A waveguide of width 2 with one bulge

x | 0 | 2 | 6 | 10 | 14 | 15 | 21 | 25
ceiling | 2 | 1 | 1 | 2 | 2 | 3 | 3 | 2
floor | 0 | 0 | 0 | 0 | 0 | 0 | 0 | 0

Two hard walls run straight between these heights, and level beyond them. Bound the eigenvalues λₙ of −∇² below the continuum.

Bounds are rounded outwards (lower ones down, upper ones up), and all levels with the potential V are rounded down. Gaps and percentages come from the printed numbers.

The continuum's edge is π²/4 = 2.467401. A cross-section of width w costs at least V = π²/w², so the lowest level of −f″ + Vf is a lower bound. Trial states f(x) times the local transverse ground state instead see W = V + (π²(a² + ab + b²)/3 + (a − b)²/4)/w², where a and b are the floor's and ceiling's slopes. So every level of −f″ + Wf is an upper bound (Born–Huang).

x | w | a, b | Ww²
0 to 2 | 2 to 1 | 0, −1/2 | 13π²/12 + 1/16 = 10.75
2 to 6 | 1 | 0, 0 | π² = 9.870
6 to 10 | 1 to 2 | 0, 1/4 | 49π²/48 + 1/64 = 10.09
10 to 14 | 2 | 0, 0 | π² = 9.870
14 to 15 | 2 to 3 | 0, 1 | 4π²/3 + 1/4 = 13.41
15 to 21 | 3 | 0, 0 | π² = 9.870
21 to 25 | 3 to 2 | 0, −1/4 | 49π²/48 + 1/64 = 10.09

At the energy edge − κ², the solution that decays on the left starts with f′/f = κ. By Sturm, a level lies lower exactly if f has a node or ends with f′/f < −κ. In unit steps, integrate with each step's least V at κ = 1.2, and with its largest W at κ = 1.1. The integration carries unrounded values.

to x | w there | least V | f′/f | largest W | f′/f
1 | 3/2 | 2.467 | 1.200 | 4.780 | 1.854
2 | 1 | 4.386 | 1.813 | 10.755 | 3.079
3 | 1 | 9.870 | 2.970 | 9.870 | 2.935
4 | 1 | 9.870 | 2.974 | 9.870 | 2.935
5 | 1 | 9.870 | 2.974 | 9.870 | 2.935
6 | 1 | 9.870 | 2.974 | 9.870 | 2.935
7 | 5/4 | 6.317 | 2.306 | 10.091 | 2.972
8 | 3/2 | 4.386 | 1.844 | 6.458 | 2.287
9 | 7/4 | 3.223 | 1.498 | 4.485 | 1.808
10 | 2 | 2.467 | 1.224 | 3.295 | 1.447
11 | 2 | 2.467 | 1.202 | 2.467 | 1.134
12 | 2 | 2.467 | 1.200 | 2.467 | 1.104
13 | 2 | 2.467 | 1.200 | 2.467 | 1.100
14 | 2 | 2.467 | 1.200 | 2.467 | 1.100
15 | 3 | 1.097 | 0.583 | 3.352 | 1.426
16 | 3 | 1.097 | 0.415 | 1.097 | 0.501
17 | 3 | 1.097 | 0.343 | 1.097 | 0.216
18 | 3 | 1.097 | 0.308 | 1.097 | 0.038
19 | 3 | 1.097 | 0.289 | 1.097 | −0.127
20 | 3 | 1.097 | 0.278 | 1.097 | −0.343
21 | 3 | 1.097 | 0.272 | 1.097 | −0.806
22 | 11/4 | 1.097 | 0.268 | 1.334 | −3.416
23 | 5/2 | 1.305 | 0.420 | 1.615 | node
24 | 9/4 | 1.579 | 0.655 | 1.993 | –
25 | 2 | 1.950 | 0.908 | 2.523 | –

The first ends above −1.2 with no node, so no level is below 1.027. The second has a node, so λ₁ ≤ 1.258. These and finer steps give these levels, where with V only the first is a bound:

step | levels with V | with W
1 | 1.182, 1.429, 1.796, 2.204 | 1.234, 1.612, 2.108
1/4 | 1.196, 1.476, 1.875, 2.294 | 1.217, 1.548, 1.998, 2.4287
1/32 | 1.200, 1.491, 1.901, 2.323 | 1.212, 1.532, 1.970, 2.3989

Cutting off a lead 1.5 widths down with a Robin wall of coefficient κ leaves a tail that costs at least its threshold minus κ². So λₙ is at least the smaller of that and the cut region's n-th level, which finite elements bound by Lehmann–Goerisch. The same functions, with tails that decay at the rate κ, give upper bounds. Binding is the edge minus the upper bound.

n | κ | lower | upper | binding/edge | gap/binding
1 | 1.121 | 1.20912 | 1.20913 | 51.0% | 0.00079%
2 | 0.9722 | 1.52188 | 1.52189 | 38.3% | 0.0011%
3 | 0.7187 | 1.95068 | 1.95069 | 20.9% | 0.0019%
4 | 0.3099 | 2.37131 | 2.37132 | 3.89% | 0.010%

Neumann cuts at x = 0 and 25 leave level 5 at or above 2.668, so exactly four levels lie below the edge. Of the binding energies of the first four, in steps of 1/32, V gives 101%, 103%, 110% and 150%, and W gives 100%, 99%, 96% and 71%.